Three proposed lower bounds for three attracting masses, 2, 2 and 7

In the 3D continuum (ħ = 1), three particles with masses 2, 2 and 7 have
H = p₁²/4 + p₂²/4 + p₃²/14 − 5/r₁₂ − 5/r₁₃ − 3/r₂₃.
E is the bottom of the spectrum at zero total momentum, with no exchange symmetry imposed.
Test these claims.
(a) The local energy of exp(−5r₁₂ − 70r₁₃/9 − 14r₂₃/3) is −701/18 − (175/9)·cos θ₁ − (35/3)·cos θ₂ − (140/27)·cos θ₃, with θᵢ the angle at i. A triangle's cosines sum to at most 3/2, at 60°, so E ≥ −701/18 − (175/9 + 35/3 + 140/27)/2.
(b) With reduced masses 1, 14/9 and 14/9, no pair can lie below its own ground state, so E ≥ −25/2 − 175/9 − 7.
(c) Pair 13 has at least −175/9, and particle 2, with reduced mass 18/11, is bound best when the pair is one point, so E ≥ −175/9 − (18/11)·8²/2.

Final and intermediate bounds are rounded outwards (lower ones down, upper ones up) unless marked otherwise, with their coefficients rounded in the safe direction. Gaps come from the printed bounds.

1. A trial state. Any state's mean energy bounds E from above. Put r₁₂ = x + y, r₁₃ = x + z, r₂₃ = y + z, with volume r₁₂r₁₃r₂₃ dx dy dz. For the weight exp(−αx − βy − γz), let Π = αβγ. In units of 1/Π³, the overlap (the integral of 1) is 2(α + β + γ)(αβ + αγ + βγ) − 4Π, and the integral of 1/r₁₂ is 2α²β² + (α + β + γ)Π. By parts, ψ = e^(−F) has ⟨p²⟩ = ⟨∇²F⟩/2. Take ψ = exp(−r₁₂ − 2r₁₃ − 3r₂₃/2).
ψ² has (α, β, γ) = (6, 5, 7), Π = 210 and overlap 2·18·107 − 4·210 = 3012. 1/r₁₂ gives 2·30² + 3780 = 5580, 1/r₁₃ gives 2·42² + 3780 = 7308 and 1/r₂₃ gives 2·35² + 3780 = 6230.
Then p₁² gives 5580 + 2·7308 = 20196, p₂² gives 5580 + (3/2)·6230 = 14925 and p₃² gives 2·7308 + (3/2)·6230 = 23961. The kinetic energy is (1/4)·20196 + (1/4)·14925 + (1/14)·23961 = 41967/4 and the net attraction is 5·5580 + 5·7308 + 3·6230 = 83130.
Multiplying the exponents by λ gives ⟨H⟩ ≤ 3.4834λ² − 27.599λ. At λ ≈ 3.962, E ≤ −27.599²/(4·3.4834) ≤ −54.66.

2. A bound that holds. Each of these momenta is conjugate to its pair's separation, and is squared using p₁ + p₂ + p₃ = 0:
k₁₂ = 0.4p₁ − 0.6p₂, k₁₂² = 0.4p₁² + 0.6p₂² − 0.24p₃²
k₁₃ = 0.6p₁ − 0.4p₃, k₁₃² = 0.6p₁² − 0.24p₂² + 0.4p₃²
k₂₃ = 3p₂/4 − p₃/4, k₂₃² = −3p₁²/16 + 3p₂²/4 + p₃²/4
The kinetic energy is at least 0.311k₁₂² + 0.261k₁₃² + 0.166k₂₃², term by term:
p₁²: 0.4·0.311 + 0.6·0.261 − (3/16)·0.166 ≤ 1/4
p₂²: 0.6·0.311 − 0.24·0.261 + (3/4)·0.166 ≤ 1/4
p₃²: −0.24·0.311 + 0.4·0.261 + (1/4)·0.166 ≤ 1/14
As ak² − g/r ≥ −g²/(4a), E ≥ −(25/0.311 + 25/0.261 + 9/0.166)/4 ≥ −57.60.

3. The claims.
(a) comes to about −57.09, which the bounds here don't decide. The argument fails. With unequal weights the equilateral triangle isn't the worst: the cosine terms reach 175/9 + 35/3 − 140/27 ≈ 25.93, not 18.15.
(b) comes to −38.95 (rounded down), and is false: the trial state lies at least 15.71 below it. At zero total momentum the pairs' kinetic energies add up to the total only with the weights (mᵢ + mⱼ)/11, which are 4/11, 9/11 and 9/11.
(c) comes to −71.81 (rounded down), and is sound. In Jacobi coordinates the kinetic energy has no cross term, and at fixed r₁₃ the outer part can be shared as 5 : 3 between two atoms.

Result: −57.60 ≤ E ≤ −54.66. Relative to the trial state's total binding, 54.66, the gaps are 5.4% (shared kinetic energy) and 31.4% (claim (c)).